# A lower bound from separate bonds, with squares for the couplings between them: 6 electrons in 5 orbitals of carbamic acid with its H5–N–C–O3 dihedral at 90°

Carbamic acid (CH₃NO₂, SMILES NC(=O)O, with its heavy atoms numbered from the left), turned about its N–C bond so that the dihedral H5–N–C–O3 is 90° (from 180°). Bond lengths in Å: N–C 1.35; C–O3 1.20. We keep 6 electrons in 5 atom-centred combinations of RHF/cc-pVDZ orbitals, and freeze the other 26. They are 1 = sp(N→C), 2 = sp(C→N), 3 = p(C), 4 = p(O3), 5 = p(N). Only the Coulomb integrals (pp|qq) and the larger exchange integrals (pq|pq) are kept, and the mean field of the others is included in h.

H = Σ h_pq E_pq + ½ Σ (pq|rs) (E_pq E_rs − δ_qr E_ps), where E_pq = a†_p↑ a_q↑ + a†_p↓ a_q↓. It is defined by these rounded integrals, in units of 10 millihartree, with h_pq = h_qp and (pq|rs) = (qp|rs) = (rs|pq). Any others are zero.
h11 = −314, h22 = −272, h33 = −233, h44 = −216, h55 = −270, h12 = −59, h34 = −19
(11|11) = 95, (11|22) = 57, (11|33) = 41, (11|44) = 26, (11|55) = 67, (22|22) = 85, (22|33) = 63, (22|44) = 36, (22|55) = 43, (33|33) = 63, (33|44) = 38, (33|55) = 34, (44|44) = 79, (44|55) = 23, (55|55) = 64
(15|15) = 7, (23|23) = 7

Proved bounds are rounded outwards, the gaps between them come from the printed numbers, and a number after “at most” is rounded up. Means, estimates and other approximate numbers below are rounded one at a time, so a list of them can miss its exact total in the last digit, and one that shows as zero may just be small. The bounds and gains that are used to compare choices come from unrounded coefficients, so a proof with rounded ones can differ from them. Choices that are combined are tuned again together, so their gains do not simply add.

The aim is to bound the lowest energy E of 6 electrons from below, while solving nothing larger than two orbitals. Write E12 for E_pq with p = 1 and q = 2, n1 = E11, T12 = E12 + E21, d1 = n1 (n1 − 1)/2 for double occupation, and |X|² = X†X.

An exchange integral K = (pq|pq) contributes −½ K n_p n_q − 2K S_p·S_q + K P_pq to H, where S_p is the spin in orbital p and P_pq = (E_pq² + E_qp²)/2 moves a pair. Between fragments, count its first term as part of the Coulomb repulsion.

## Choosing the fragments

Keep together pairs of orbitals that form bonds in the Hartree–Fock state, and give each fragment the number of electrons that it has there, rounded:
A: orbitals 1 and 2, joined by h12 = −59, with two electrons
B: orbitals 3 and 4, joined by h34 = −19, with two electrons
C: orbital 5, with two electrons
Solving each bond in the mean field of the rest gives occupations near m = (1.1, 0.9, 0.6, 1.4, 2). The potential that these put on each orbital from the other fragments is (188, 172.1, 166.65, 107, 161.15). Measure each fragment's excess of electrons Q, and each bond's dipole D, from them:
QA = n1 + n2 − 2, QB = n3 + n4 − 2, QC = n5 − 2
DA = (n1 − n2)/2 − 0.1, DB = (n3 − n4)/2 + 0.4

Then, with the mean field's double counting as the constant,
H = −466.89 + HA + HB + HC + W − 14 S1·S5 + 7 P15 − 14 S2·S3 + 7 P23
HA = −126 n1 − 99.9 n2 + 95 d1 + 85 d2 + 57 n1 n2 − 59 T12
HB = −66.35 n3 − 109 n4 + 63 d3 + 79 d4 + 38 n3 n4 − 19 T34
HC = −108.85 n5 + 64 d5
W = 40.625 QA QB + 53.25 QA QC + 19.25 QA DB + 28.5 QB QC − 14.25 QB DA + 20.5 QC DA + 11 QC DB − 8.5 DA DB

## A trial state

Each bond's lowest singlet comes from a 3 × 3 matrix. With the electrons created in the order of their orbitals, up before down, the fragments' states are close to
φA = 50|20⟩ + 49|↑↓⟩ − 49|↓↑⟩ + 37|02⟩, with ⟨HA⟩ ≈ −272.95 and ⟨DA²⟩ ≈ 0.43
φB = 15|20⟩ + 39|↑↓⟩ − 39|↓↑⟩ + 50|02⟩, with ⟨HB⟩ ≈ −168.83 and ⟨DB²⟩ ≈ 0.32
φC = |2⟩, with ⟨HC⟩ ≈ −153.70
From the unrounded means, their product Φ has an energy of about −1062.38. Mixing in a little of what the couplings do to it, in amounts that are tuned numerically with the whole of H, gives
ψ = (1 + 0.04 DA DB) Φ
and summing exactly over its determinants shows that E ≤ −1062.43.

## A first bound

Each P_pq − 2 S_p·S_q is at least −1, as its two parts act on different occupations, so the exchange contributes at least −14. W has only cross terms, and since 2xy ≥ −x² − y², it becomes a sum of squares once enough of each Q² and D² is added. What is added is subtracted from that fragment's Hamiltonian. The amounts are tuned numerically. A Q² costs nothing so long as the fragment still prefers its own number of electrons, but a D² costs its mean value, so the tuning keeps those small.

Completing squares exactly, with the last Q eliminated, confirms that
W + 29 QA² + 34.1 QB² + 32 QC² + 13.9 DA² + 8.8 DB² ≥ 0.
Subtract from each fragment's Hamiltonian all the terms that were added for it to complete squares, and also μQ, with μ = −12, which changes nothing as the Q add up to zero. Its lowest levels with each number of electrons, rounded down, are then these.

| fragment | 0 | 1 | 2 | 3 | 4 |
| --- | --- | --- | --- | --- | --- |
| A | −140.14 | −217.71 | −279.08 | −214.84 | −135.94 |
| B | −161.81 | −163.43 | −171.72 | −163.12 | −170.51 |
| C | −152.00 | −152.85 | −153.70 | none | none |

Adding the lowest of each gives E ≥ −466.89 − 14 − 279.08 − 171.72 − 153.7 = −1085.39.

The lower bound is at most 22.96 below the upper bound. Evaluating each nonnegative part in ψ shows where that slack lies.

| part | slack |
| --- | --- |
| the bound on the exchange | 14.00 |
| the quadratic form | 8.68 |
| fragment A, above its lowest level | 0.18 |
| fragment B, above its lowest level | 0.11 |
| fragment C, above its lowest level | 0.00 |
| rounding of the total and of the rows above | −0.01 |

## What to improve

The couplings lower the energy from Φ to ψ by only about 0.05, as they act at second order, while this bound pays for them at first order. The cure is to use squares whose large part gives zero on Φ.

With the best coefficients, better squares would gain this much (computed, not proved).

| better squares for | gain |
| --- | --- |
| the exchange | 12.48 |
| the dipoles | 8.32 |

Treat the exchange and the dipoles. Together they could gain about 21.70.

Besides rounding, two things can make a proof fall short: its tuning leaves safety margins, and it doesn't split a coupling between two fragments if either unrounded part would be under a fifth of it.

## Squares for the exchange

The spin S_p of one orbital in a bond turns the bond's singlet into its triplet. So does the anti-Hermitian spin current S_pq − S_qp, where S_pq = ½ a_p† σ a_q with σ the Pauli matrices. A combination Y of the two annihilates the singlet if, apart from its sign, the current's coefficient is the covalent amplitude divided by the sum of the ionic ones. Rounding that gives
Y1 = S1 − 0.56(S12 − S21)
Y2 = S2 + 0.56(S12 − S21)

The spin of a filled or empty orbital gives zero on Φ as it is, so there Y_p = S_p. For a spin S_r in another fragment, summing over components, |α Y_p + ½ τ S_r|²/α = τ S_p·S_r + α |Y_p|² + (τ²/4α) S_r², and α can grow until an excited level of p's fragment comes down to its ground state. With tuned values, and rounding up,
−14 S1·S5 + 2.03|Y1|² + 24.2 S5² ≥ 0
−14 S2·S3 + 79|Y2|² + 0.63 S3² ≥ 0

Removing a pair from orbital p, with b_p = a_p↓ a_p↑, either starts from Q > 0 in its fragment or ends at Q < −1. With brackets for the projectors on these, and e_p = 1 − n_p + d_p for an empty orbital, the squares |α b_p [Q > 0] + τ b_q|²/α + |α′ b_p† [Q < −1] + τ b_q†|²/α′ give, after rounding up,
7 P15 + 50 e5 [QC < −1] + 0.98 e1 ≥ 0
5 P23 + 46 d2 [QA > 0] + 0.55 d3 + 119 e2 [QA < −1] + 0.22 e3 ≥ 0
2 P23 + 16 d3 [QB > 0] + 0.25 d2 + 66 e3 [QB < −1] + 0.07 e2 ≥ 0

## Squares for the dispersion

Give half of each product of two dipoles to each of its bonds. The terms of W with a dipole are then Σ D V, where the fields are
VA = −14.25 QB + 20.5 QC − 4.25 DB
VB = 19.25 QA + 11 QC − 4.25 DA
D doesn't vanish on a bond's state φ, but the anti-Hermitian current E_pq − E_qp excites φ in nearly the same way. So R = D + y (E_pq − E_qp) nearly annihilates it, when y minimizes the length of Rφ:
RA = DA − 0.44(E12 − E21), with ⟨|RA|²⟩ ≈ 0.001 in φA
RB = DB − 0.35(E34 − E43), with ⟨|RB|²⟩ ≈ 0.012 in φB
The current drops out of the cross term of the square w |R + V/2w|² = w |R|² + D V + V²/4w, because it commutes with V. That replaces D V by −V²/4w, a polarization energy, and subtracts w |R|² from the bond's Hamiltonian. So w can grow until that brings one of the bond's other levels down to φ. Tuning all the coefficients together gives w = 37 for A and w = 15.4 for B. What is left of W is its terms with two Q, which we call W′.

## The improved bound

Completing squares exactly, with the last Q eliminated, confirms that
W′ − VA²/148 − VB²/61.6 + 36.9 QA² + 23.8 QB² + 24.6 QC² + 0.5 DA² + 0.3 DB² ≥ 0.
Subtract from each fragment's Hamiltonian all the terms that were added for it to complete squares, and also μQ, with μ = −2, which changes nothing as the Q add up to zero. Its lowest levels with each number of electrons, rounded down, are then these.

| fragment | 0 | 1 | 2 | 3 | 4 |
| --- | --- | --- | --- | --- | --- |
| A | −272.03 | −240.56 | −273.49 | −272.51 | −234.03 |
| B | −167.94 | −142.34 | −169.52 | −168.31 | −166.97 |
| C | −152.40 | −153.60 | −153.70 | none | none |

Adding the lowest of each gives E ≥ −466.89 − 273.49 − 169.52 − 153.7 = −1063.6.

The lower bound is at most 1.17 below the upper bound. Evaluating each nonnegative part in ψ shows where that slack lies.

| part | slack |
| --- | --- |
| the squares for S1·S5 | 0.00 |
| the squares for P15 | 0.15 |
| the squares for S2·S3 | 0.25 |
| the squares for P23 | 0.18 |
| the square with RA | 0.05 |
| the square with RB | 0.27 |
| the quadratic form | 0.15 |
| fragment A, above its lowest level | 0.07 |
| fragment B, above its lowest level | 0.05 |
| fragment C, above its lowest level | 0.00 |

## Result

So −1063.60 ≤ E ≤ −1062.43 is proved for this Hamiltonian. The window is 1.17 wide (about 12 millihartree). Diagonalizing in floating point gives E ≈ −1062.58, which isn't part of the proof.

# The same method for one Ge–Ge σ bond and one Ge–H σ bond of digermane with its Ge1–Ge2 bond stretched to 2.65 Å

Digermane (Ge₂H₆, SMILES [GeH3][GeH3], with its heavy atoms numbered from the left), with its Ge1–Ge2 bond stretched from 2.36 to 2.65 Å. Bond lengths in Å: Ge2–H8 1.50. We keep 4 electrons in 4 atom-centred combinations of RHF/def2-SVP orbitals, and freeze the other 66. They are 1 = sp(Ge2→H8), 2 = s(H8), 3 = sp(Ge1→Ge2), 4 = sp(Ge2→Ge1). Only the Coulomb integrals (pp|qq) and the larger exchange integrals (pq|pq) are kept, and the mean field of the others is included in h.

H = Σ h_pq E_pq + ½ Σ (pq|rs) (E_pq E_rs − δ_qr E_ps), where E_pq = a†_p↑ a_q↑ + a†_p↓ a_q↓. It is defined by these rounded integrals, in units of 10 millihartree, with h_pq = h_qp and (pq|rs) = (qp|rs) = (rs|pq). Any others are zero.
h11 = −121, h22 = −133, h33 = −105, h44 = −126, h12 = −28, h13 = −2, h14 = −6, h23 = −2, h24 = −2, h34 = −18
(11|11) = 45, (11|22) = 38, (11|33) = 22, (11|44) = 36, (22|22) = 78, (22|33) = 17, (22|44) = 26, (33|33) = 45, (33|44) = 29, (44|44) = 45
(14|14) = 4

The aim is to bound the lowest energy E of 4 electrons from below, while solving nothing larger than two orbitals.

## Choosing the fragments

Keep together pairs of orbitals that form bonds in the Hartree–Fock state, and give each fragment the number of electrons that it has there, rounded:
A: orbitals 1 and 2, joined by h12 = −28, with two electrons
B: orbitals 3 and 4, joined by h34 = −18, with two electrons
Solving each bond in the mean field of the rest gives occupations near m = (0.9, 1.1, 1, 1). The potential that these put on each orbital from the other fragments is (56, 43, 38.5, 59.2). Measure each fragment's excess of electrons Q, and each bond's dipole D, from them:
QA = n1 + n2 − 2, QB = n3 + n4 − 2
DA = (n1 − n2)/2 + 0.1, DB = (n3 − n4)/2

Then, with the mean field's double counting as the constant,
H = −97.7 + HA + HB + W − 2 T13 − 6 T14 − 2 T23 − 2 T24 − 8 S1·S4 + 4 P14
HA = −65 n1 − 90 n2 + 45 d1 + 78 d2 + 38 n1 n2 − 28 T12
HB = −66.5 n3 − 66.8 n4 + 45 d3 + 45 d4 + 29 n3 n4 − 18 T34
W = 24.75 QA QB − 10.5 QA DB + 6.5 QB DA − 3 DA DB

## A trial state

Each bond's lowest singlet comes from a 3 × 3 matrix. With the electrons created in the order of their orbitals, up before down, the fragments' states are close to
φA = 36|20⟩ + 50|↑↓⟩ − 50|↓↑⟩ + 46|02⟩, with ⟨HA⟩ ≈ −162.89 and ⟨DA²⟩ ≈ 0.40
φB = 40|20⟩ + 50|↑↓⟩ − 50|↓↑⟩ + 40|02⟩, with ⟨HB⟩ ≈ −133.18 and ⟨DB²⟩ ≈ 0.39
From the unrounded means, their product Φ has an energy of about −393.76. Mixing in a little of what the couplings do to it, in amounts that are tuned numerically with the whole of H, gives
ψ = (1 + 0.03 DA DB + 0.03 E13 + 0.05 E14 + 0.02 E32 + 0.06 E41 + 0.03 E42) Φ
and summing exactly over its determinants shows that E ≤ −394.09.

## A first bound

Each T lies between −2 and 2, so the hops between fragments contribute at least −24. Each P_pq − 2 S_p·S_q is at least −1, as its two parts act on different occupations, so the exchange contributes at least −4.

Completing squares exactly, with the last Q eliminated, confirms that
W + 34.6 QA² + 24.1 QB² + 2.4 DA² + 2.9 DB² ≥ 0.
Subtract from each fragment's Hamiltonian all the terms that were added for it to complete squares, and also μQ, with μ = −12, which changes nothing as the Q add up to zero. Its lowest levels with each number of electrons, rounded down, are then these.

| fragment | 0 | 1 | 2 | 3 | 4 |
| --- | --- | --- | --- | --- | --- |
| A | −162.43 | −155.30 | −163.85 | −146.55 | −149.43 |
| B | −120.40 | −121.48 | −134.35 | −127.78 | −133.00 |

Adding the lowest of each gives E ≥ −97.7 − 24 − 4 − 163.85 − 134.35 = −423.9.

The lower bound is at most 29.81 below the upper bound.

| part | slack |
| --- | --- |
| the bound on the hops | 23.35 |
| the bound on the exchange | 4.01 |
| the quadratic form | 2.24 |
| fragment A, above its lowest level | 0.10 |
| fragment B, above its lowest level | 0.11 |

## What to improve

The couplings lower the energy from Φ to ψ by only about 0.33, as they act at second order, while this bound pays for them at first order.

For the hops, it may help to use each bond's bonding and antibonding orbitals, which are nearly full and nearly empty unless the bond is stretched. Name them after the bond, with a star for antibonding. Before normalizing, simple ones are
A = (1, 1) and A* = (1, −1) on orbitals 1 and 2, with ⟨nA*⟩ ≈ 0.03 in φA
B = (1, 1) and B* = (1, −1) on orbitals 3 and 4, with ⟨nB*⟩ ≈ 0.02 in φB
Between the normalized orbitals, the hops are
−6 T(A, B) + 2 T(A, B*) − 2 T(A*, B) + 2 T(A*, B*)

With the best coefficients, better squares would gain this much (computed, not proved).

| better squares for | gain |
| --- | --- |
| the hops as they stand | 12.80 |
| the hops in terms of bonding and antibonding orbitals | 22.22 |
| the exchange | 3.45 |
| the dipoles | 2.00 |

Combined with the exchange and the dipoles, the two ways of treating the hops would gain about 20.17 and 28.15 in all, when tuned together. Treat the hops in terms of bonding and antibonding orbitals, the exchange and the dipoles.

## Squares for the hops that Pauli's principle blocks

A hop τ T between two nearly full orbitals p and q can hardly act. Summing over spin, |α a_p† − τ a_q†|²/α = τ T_pq + α (2 − n_p) + (τ²/α)(2 − n_q), in which both new terms nearly vanish on Φ. Between two nearly empty orbitals, use |α a_p + τ a_q|²/α in the same way. With α tuned, and rounding up,
−6 T(A, B) + 5.73(2 − nA) + 6.29(2 − nB) ≥ 0
2 T(A*, B*) + 2.04 nA* + 1.97 nB* ≥ 0

## Squares for the charge transfer

Let [Q > 0] and [Q < 0] project on too many and too few electrons in the fragment of orbital p. Removing an electron from p either starts from Q > 0 or ends at Q < 0, so, summing over spin,
|α a_p [Q > 0] + τ a_q|²/α + |α′ a_p† [Q < 0] − τ a_q†|²/α′ = τ T_pq + α n_p [Q > 0] + (τ²/α) n_q + α′ (2 − n_p) [Q < 0] + (τ²/α′)(2 − n_q).
The terms with α and α′ act only on ionized fragments, whose levels have room to come down. A hop's coefficient can be split into a part τ for each of its ends, to use the room in both fragments. With tuned values, and rounding up,
T(A, B*) + 2.1 nA [QA > 0] + 0.48 nB* + 11(2 − nA) [QA < 0] + 0.1(2 − nB*) ≥ 0
T(A, B*) + 10 nB* [QB > 0] + 0.1 nA + 1.9(2 − nB*) [QB < 0] + 0.53(2 − nA) ≥ 0
−T(A*, B) + 13 nA* [QA > 0] + 0.08 nB + 1.6(2 − nA*) [QA < 0] + 0.63(2 − nB) ≥ 0
−T(A*, B) + 1.5 nB [QB > 0] + 0.67 nA* + 13(2 − nB) [QB < 0] + 0.08(2 − nA*) ≥ 0

## Squares for the exchange

The spin S_p of one orbital in a bond turns the bond's singlet into its triplet. So does the anti-Hermitian spin current S_pq − S_qp, where S_pq = ½ a_p† σ a_q with σ the Pauli matrices. A combination Y of the two annihilates the singlet if, apart from its sign, the current's coefficient is the covalent amplitude divided by the sum of the ionic ones. Rounding that gives
Y1 = S1 − 0.61(S12 − S21)

With tuned values, and rounding up,
−8 S1·S4 + 29|Y1|² + 0.56 S4² ≥ 0

Removing a pair from orbital p, with b_p = a_p↓ a_p↑, either starts from Q > 0 in its fragment or ends at Q < −1. With brackets for the projectors on these, and e_p = 1 − n_p + d_p for an empty orbital, the squares |α b_p [Q > 0] + τ b_q|²/α + |α′ b_p† [Q < −1] + τ b_q†|²/α′ give
3 P14 + 14 d1 [QA > 0] + 0.65 d4 + 26 e1 [QA < −1] + 0.35 e4 ≥ 0
P14 + 3.3 d4 [QB > 0] + 0.31 d1 + 16 e4 [QB < −1] + 0.07 e1 ≥ 0

## Squares for the dispersion

The terms of W with a dipole are then Σ D V, where the fields are
VA = 6.5 QB − 1.5 DB
VB = −10.5 QA − 1.5 DA
D doesn't vanish on a bond's state φ, but the anti-Hermitian current E_pq − E_qp excites φ in nearly the same way. So R = D + y (E_pq − E_qp) nearly annihilates it, when y minimizes the length of Rφ:
RA = DA − 0.41(E12 − E21), with ⟨|RA|²⟩ ≈ 0.000 in φA
RB = DB − 0.4(E34 − E43), with ⟨|RB|²⟩ ≈ 0.000 in φB
Tuning all the coefficients together gives w = 9.1 for A and w = 14.9 for B.

## The improved bound

Completing squares exactly, with the last Q eliminated, confirms that
W′ − VA²/36.4 − VB²/59.6 + 18.1 QA² + 11.7 QB² + 0.2 DA² + 0.2 DB² ≥ 0.
Subtract from each fragment's Hamiltonian all the terms that were added for it to complete squares, and also μQ, with μ = −12, which changes nothing as the Q add up to zero. Its lowest levels with each number of electrons, rounded down, are then these.

| fragment | 0 | 1 | 2 | 3 | 4 |
| --- | --- | --- | --- | --- | --- |
| A | −160.45 | −162.41 | −163.72 | −162.88 | −133.63 |
| B | −130.99 | −132.95 | −134.40 | −133.28 | −115.41 |

Adding the lowest of each gives E ≥ −97.7 − 163.72 − 134.4 = −395.82.

The lower bound is at most 1.73 below the upper bound.

| part | slack |
| --- | --- |
| the squares for T(A, B) | 0.26 |
| the squares for T(A, B*) | 0.24 |
| the squares for T(A*, B) | 0.13 |
| the squares for T(A*, B*) | 0.12 |
| the squares for S1·S4 | 0.29 |
| the squares for P14 | 0.30 |
| the square with RA | 0.02 |
| the square with RB | 0.01 |
| the quadratic form | 0.13 |
| fragment A, above its lowest level | 0.12 |
| fragment B, above its lowest level | 0.12 |
| rounding of the total and of the rows above | −0.01 |

## Result

So −395.82 ≤ E ≤ −394.09 is proved for this Hamiltonian. The window is 1.73 wide (about 17 millihartree). Diagonalizing in floating point gives E ≈ −394.15, which isn't part of the proof.